An exciton moving across a magnetic field

An electron and a hole with mass ratio m_h/m_e = 3 have pseudomomentum K = 0.4 across a field B = 0.2, which puts their guiding centres K/B = 2 apart. In units with reduced mass and Coulomb coupling 1, their relative motion has H = ½(p + A)² + 0.00375(x − 2)² + 0.00375y² − 1/r, with A = (−0.05y, 0.05x, 0). Enclose E, the lowest level with even parity under z → −z, in the 3D continuum.

Bounds, including intermediate ones, are rounded outwards (lower ones down, upper ones up). Gaps and percentages come from the printed numbers.

Expanded, H = H₀ − 1/r with H₀ = ½p² + 0.005ρ² − 0.015x + 0.05L_z + 0.015, where ρ² = x² + y². Its normal modes have Ω⁴ − 0.025Ω² + 5.625e-5 = 0, or Ω = 0.05 and 0.15, and motion along z is free. So its spectrum in the sector starts at E₀ = 0.1.

By the diamagnetic inequality, 0.496(p + A)² − 1/r ≥ −0.5/0.992. The rest of H is at least 0.0077, so E ≥ −0.4964. Giving 0.345p² to the attraction puts its level n = 1 at −0.5/0.69. Then H₀ − 0.345p² has Ω⁴ − 0.0112Ω² + 3.600e-7 = 0, or Ω = 0.005678 and 0.1057; and a classical minimum of −0.043125, so it's at least 0.0125. Together, E ≥ −0.7122. From above, the trial function e^(−λr) with nℓ, m = 1s, 0 has ⟨H⟩ = 0.5λ² − λ + 0.015 + 0.01/λ², and λ = 1 gives E ≤ −0.475.

To prove E ≥ ε, show that H − ε has no negative eigenvalue. For a share t of the kinetic energy, write H − ε = [t(p² + λ²)/2 − 1/r] + W. The bracket is diagonal in the Sturmians, which are Coulomb functions with the common exponent λ and ⟨1/r⟩ = 1. Its entries are tλn − 1, with n = radial nodes + ℓ + 1, so only the first few are negative. If W ≥ 0, then W ≥ WP(PWP)⁻¹PW for any projector P (Aronszajn), and with P on a few Sturmians that leaves a finite matrix. For one function φ, with w = ⟨s, Wφ⟩ on each Sturmian s, the determinant changes sign, so that one negative eigenvalue is lifted, if ⟨φ, Wφ⟩ + Σw²/(tλn − 1) < 0. Sturmians left out of a table have w = 0.

Take t = 0.72, λ = 1.1 and ε = −0.4786. Then H₀ − 0.36p² has Ω⁴ − 0.0106Ω² + 9.000e-8 = 0, or Ω = 0.00291503 and 0.102915; and a classical minimum of −0.09, so it's at least −0.037085. That is at least ε + tλ²/2 = −0.043, so W ≥ 0. For the single Sturmian φ with nℓ, m = 1s, 0, which L_z annihilates,
  Wφ = [0.308/r − 0.1114 + 0.005ρ² − 0.015x]φ.
The table has each operator's element between s and φ at λ = 1. By scaling, w is their sum with the weights −0.1114/1.1 ≈ −0.101273, 0.005/1.1³ ≈ 0.00375657 and −0.015/1.1² ≈ −0.0123967, plus 0.308 for s = φ.
s (nℓ, m) | overlap | ρ² | x | w | tλn − 1 | w²/(tλn − 1)
1s, 0 | 1 | 2 | 0 | 0.21424 | −0.208 | −0.22067
2s, 0 | −√2/2 | −3√2 | 0 | 0.055673 | 0.584 | 0.0053073
2p, 1 | 0 | 0 | −1 | 0.012397 | 0.584 | 2.63e-4
2p, −1 | 0 | 0 | 1 | −0.012397 | 0.584 | 2.63e-4
3s, 0 | 0 | 2√3 | 0 | 0.013013 | 1.376 | 1.23e-4
3p, 1 | 0 | 0 | 1/2 | −0.0061984 | 1.376 | 2.79e-5
3p, −1 | 0 | 0 | −1/2 | 0.0061984 | 1.376 | 2.79e-5
3d, 0 | 0 | −√6 | 0 | −0.0092017 | 1.376 | 6.15e-5
4s, 0 | 0 | −1 | 0 | −0.0037566 | 2.168 | 6.51e-6
4d, 0 | 0 | 1 | 0 | 0.0037566 | 2.168 | 6.51e-6
The last column and ⟨φ, Wφ⟩ = 0.21424 add up to −3.4e-4 < 0. That lifts the bracket's only negative entry, so E ≥ −0.4786.

A mixture φ = Σ c·s does better, at t = 0.61, λ = 1.3 and ε = −0.477. Then H₀ − 0.305p² has Ω⁴ − 0.0128Ω² + 1.960e-6 = 0, or Ω = 0.0124500 and 0.112450; and a classical minimum of −0.0163393, so it's at least 0.046110. That covers ε + tλ²/2 = 0.03845. With ⟨X⟩ for ⟨s, Xφ⟩ at λ = 1.3,
  w = ⟨s, Wφ⟩ = 0.507·n·c − 0.353⟨1⟩ + 0.005⟨ρ²⟩ − 0.015⟨x⟩, as L_z annihilates φ.
s (nℓ, m) | c | ⟨1⟩ | ⟨ρ²⟩ | ⟨x⟩ | w | tλn − 1 | w²/(tλn − 1)
1s, 0 | 6 | 5.1593 | 7.3931 | 0 | 1.2577 | −0.207 | −7.6416
2s, 0 | −1 | −4.80203 | −17.9590 | 0 | 0.59132 | 0.586 | 0.59669
2p, 1 | 0 | 0 | 0 | −4.8055 | 0.072083 | 0.586 | 0.00887
2p, −1 | 0 | 0 | 0 | 4.8055 | −0.072083 | 0.586 | 0.00887
3s, 0 | 0 | 0.94211 | 18.380 | 0 | −0.24066 | 1.379 | 0.0420
3p, 1 | 0 | 0 | 0 | 3.4488 | −0.051732 | 1.379 | 0.00194
3p, −1 | 0 | 0 | 0 | −3.4488 | 0.051732 | 1.379 | 0.00194
3d, 0 | 0 | 0 | −10.6314 | 0 | −0.053157 | 1.379 | 0.00205
4s, 0 | 0 | 0 | −8.5243 | 0 | −0.042622 | 2.172 | 8.36e-4
4p, 1 | 0 | 0 | 0 | −0.66156 | 0.0099234 | 2.172 | 4.53e-5
4p, −1 | 0 | 0 | 0 | 0.66156 | −0.0099234 | 2.172 | 4.53e-5
4d, 0 | 0 | 0 | 6.5932 | 0 | 0.032966 | 2.172 | 5.00e-4
5s, 0 | 0 | 0 | 1.43936 | 0 | 0.0071968 | 2.965 | 1.75e-5
5d, 0 | 0 | 0 | −1.20426 | 0 | −0.0060213 | 2.965 | 1.22e-5
Here Σ cw = 6.955 and the last column sums to −6.978. Their total is negative, so E ≥ −0.477.

Now P takes all Sturmians with n ≤ N. The upper bound is Rayleigh–Ritz's in the same shells, with its own λ, and both are checked in interval arithmetic.
N | functions | λ | t | lower | upper | gap/binding | seconds, given λ
1 | 1 | 1 | 0.73 | −0.4770 | −0.47500 | 0.0035 | 0.01
2 | 4 | 0.9 | 0.73 | −0.475895 | −0.475746 | 2.6e-4 | 0.01
3 | 10 | 1 | 0.73 | −0.4758212 | −0.4758075 | 2.4e-5 | 0.02
5 | 35 | 1 | 0.73 | −0.475815543 | −0.475815452 | 1.6e-7 | 0.02
The binding energy obeys 0.575815452 ≤ E₀ − E ≤ 0.575815543, and relative gaps use its lower end. The earlier lower bounds fall short of the best upper one by 3.6% (diamagnetic inequality), 41% (shared kinetic energy), 0.48% (one-function projection) and 0.21% (mixture).

Perturbation theory from −1/2 adds 0.025 at first order, and −3.583e-4 (ℓ = 0), −5.063e-4 (ℓ = 1) and −8.333e-5 (ℓ = 2) at second order. Its total, −0.475948, is below the best lower bound by 0.023% of the binding energy.

The best Ritz function's moments (uncertified), with the first trial's in brackets, are ⟨1/r⟩ ≈ 1.02 (1.00), ⟨x²⟩ ≈ 0.939 (1.00), ⟨y²⟩ ≈ 0.931 (1.00), ⟨z²⟩ ≈ 0.971 (1.00), ⟨x⟩ ≈ 0.0580 (0) and ⟨L_z⟩ ≈ −2.09e-4 (0). The weights of ℓ = 0, 1 and 2 are 0.9989, 9.6e-4 and 9.4e-5.

Varying K/B, which leaves E₀ the same:
K/B | binding at least | at most
0.2 | 0.59023 | 0.59024
1.2 | 0.58513 | 0.58515
2 | 0.57581 | 0.57582
2.6 | 0.56575 | 0.56578

The sector's lowest level of H + gx is concave in g, and its slope is the mean ⟨x⟩. So the chords between lower bounds at ±g and E ≤ −0.475815452 enclose that mean.
g | lower at g | lower at −g | mean ≥ | ≤
0.004 | −0.475614608 | −0.476079215 | 0.050 | 0.066
0.0004 | −0.475792637 | −0.475839076 | 0.0570 | 0.0591
0.00004 | −0.475813224 | −0.475817868 | 0.0557 | 0.0604
The exciton's velocity is dE/dK = 0.0375·(2 − ⟨x⟩), so 0.072783 ≤ dE/dK ≤ 0.072863, against 0.075 without the field.